The vertical singlet–triplet gap of tetracene, by partitioning

Tetracene, C₁₈H₁₂, has the SMILES c1ccc2cc3cc4ccccc4cc3cc2c1, whose order numbers its heavy atoms. It is held planar, with these (y, z) in Å and their images under y → −y and z → −z: C1 (−0.72, −4.89), C3 (1.41, −3.71), C4 (0.73, −2.45), C5 (1.41, −1.24), C6 (0.73, 0). Hydrogens lie on the outer bisectors, with C–H = 1.09 Å. Ĥ is the Coulomb Hamiltonian of 8 of its 18 valence π electrons (112 electrons in all are frozen) in 9 orbitals: π₆² π₇² π₈² π₉² of Hartree–Fock (RHF) in 6-31G, and the lowest 5 of the 9 virtual π combinations closest to the STO-3G space. Its rounded integrals define a finite-basis problem, not the continuum one. Energies are in mEh, with totals counted from E(RHF) = −688.392 Eh. The Fock levels are π₆ −377, π₇ −313, π₈ −302 (14% each on C15 and C6), π₉ −233, π₁₀ 103, π₁₁ 186 (14% each on C15 and C6), π₁₂ 198, π₁₃ 278 and π₁₄ 286. Percentages are uncertified weights of orbitals on atoms and, below, of vectors in excitations i → a of the RHF determinant (only the largest are listed). The active orbitals are then relaxed to minimize the mean energy of the two states below (CASSCF), and keep their names.

Bound G = E(triplet) − E(singlet) between the lowest states of each spin in these orbitals (labels in D₂h), from growing sets of perturbatively selected configurations. Bounds are rounded outwards. Widths are taken from the printed bounds; other table entries, intermediate steps and diagnostics use unrounded values.

As an exception, the bounds on G come from the printed bounds on the two energies. The Ritz bound U is rounded up.

Each set starts from the heaviest configuration in its spin's lowest state, as found by an untimed diagonalization. The kept configurations give a Ritz bound U, with residual r. Replacing Ĥ's block among the others by anything smaller gives a lower bound, as a small Schur complement. Two choices are a flat floor q, and a scaled diagonal U + κ(D − U), with D each configuration's mean energy. The best q and κ are found from that whole block, and proved by Cholesky factorizations. For small r, the scaled bound is usually about U − e₂/κ, where e₂ = Σr²/(D − U) is the second-order correction.

The singlet (1368 ¹Ag states) starts from RHF's occupations. Its largest second-order terms are 9.54 (π₈ π₉ → π₁₀ π₁₁), 5.46 (π₉² → π₁₀²) and 4.10 (π₇ π₈ → π₁₁ π₁₂). With a residual norm of 176.97 and q = 134, the flat bound is 67.29 − √(66.71² + 176.97²) ≈ −121.9.
kept | ms | U | ‖r‖ | q | flat bound | e₂ | κ | scaled bound | state that limits κ
1 | 850 | 0.6 | 177 | 134 | −121.9 | 56.8 | 0.34 | −104.4 | 45% π₉² → π₁₀²
6 | 860 | −16.9 | 159 | 212 | −100.2 | 37.8 | 0.49 | −82.4 | 11% π₆ π₉ → π₁₀²
26 | 810 | −41.0 | 104 | 224 | −80.6 | 13.5 | 0.56 | −65.2 | 14% π₇ → π₁₁
91 | 800 | −53.3 | 54.5 | 299 | −63.2 | 2.72 | 0.61 | −58.3 | 12% π₇ π₉² → π₁₀² π₁₁
250 | 910 | −55.4 | 32.6 | 577 | −57.3 | 0.854 | 0.68 | −56.8 | 4.9% π₆² π₉ → π₁₁ π₁₂ π₁₃
616 | 1700 | −56.22 | 12.8 | 659 | −56.47 | 0.116 | 0.76 | −56.39 | 5.7% π₇² π₈ π₉² → π₁₀² π₁₁² π₁₂
With 250 kept, the scaled bound is 0.45 under the uncertified −56.346, and the flat one 0.95. Plain U − e₂ is no bound: with 6 kept it gives −54.7, above that −56.346.

The triplet (1900 ³B₂u states) starts from π₉ → π₁₀. Its largest second-order terms are 12.9 (π₇ → π₁₂), 4.71 (π₇ π₉ → π₁₀ π₁₁) and 4.40 (π₈ π₉ → π₁₀ π₁₂). With a residual norm of 185.58 and q = 135, the flat bound is 112.38 − √(22.62² + 185.58²) ≈ −74.6.
kept | ms | U | ‖r‖ | q | flat bound | e₂ | κ | scaled bound | state that limits κ
1 | 2900 | 89.8 | 186 | 135 | −74.6 | 80.5 | 0.20 | −53.5 | 31% π₇ → π₁₂
9 | 2500 | 71.6 | 171 | 172 | −58.0 | 52.1 | 0.41 | −19.5 | 63% π₈ → π₁₁
37 | 2400 | 48.5 | 136 | 186 | −45.0 | 27.4 | 0.52 | −0.9 | 21% π₈ → π₁₁
113 | 2400 | 26.9 | 73.5 | 434 | 12.1 | 6.01 | 0.60 | 16.0 | 9.3% π₇² π₈ → π₁₁ π₁₂²
335 | 2200 | 22.5 | 47.4 | 480 | 16.9 | 2.05 | 0.67 | 19.1 | 4.7% π₆ π₇ π₈ π₉ → π₁₁² π₁₂²
856 | 5000 | 20.64 | 20.4 | 525 | 19.73 | 0.327 | 0.76 | 20.18 | 3.8% π₆ π₇ π₈ π₉ → π₁₂² π₁₄²
With 335 kept, the scaled bound is 1.2 under the uncertified 20.297, and the flat one 3.4. Plain U − e₂ is no bound: with 37 kept it gives 21.1, above that 20.297. Ignoring the signs outside the kept 335, as Gershgorin's discs do, would cut κ from 0.67 to −0.39.

Factorizations show that no other symmetry of either spin in this space falls below its bound. Row by row, with the better lower bound, G lies in [−54.1, 194.2], [−2.6, 154.0], [40.1, 113.7], [69.3, 85.2], [74.5, 79.3] and [76.40, 77.03]. The last is [2.078, 2.097] eV, with a width of 0.82% of the uncertified |G| = 76.64 mEh. In this space the singlet is lower, as row 3 is the first to show.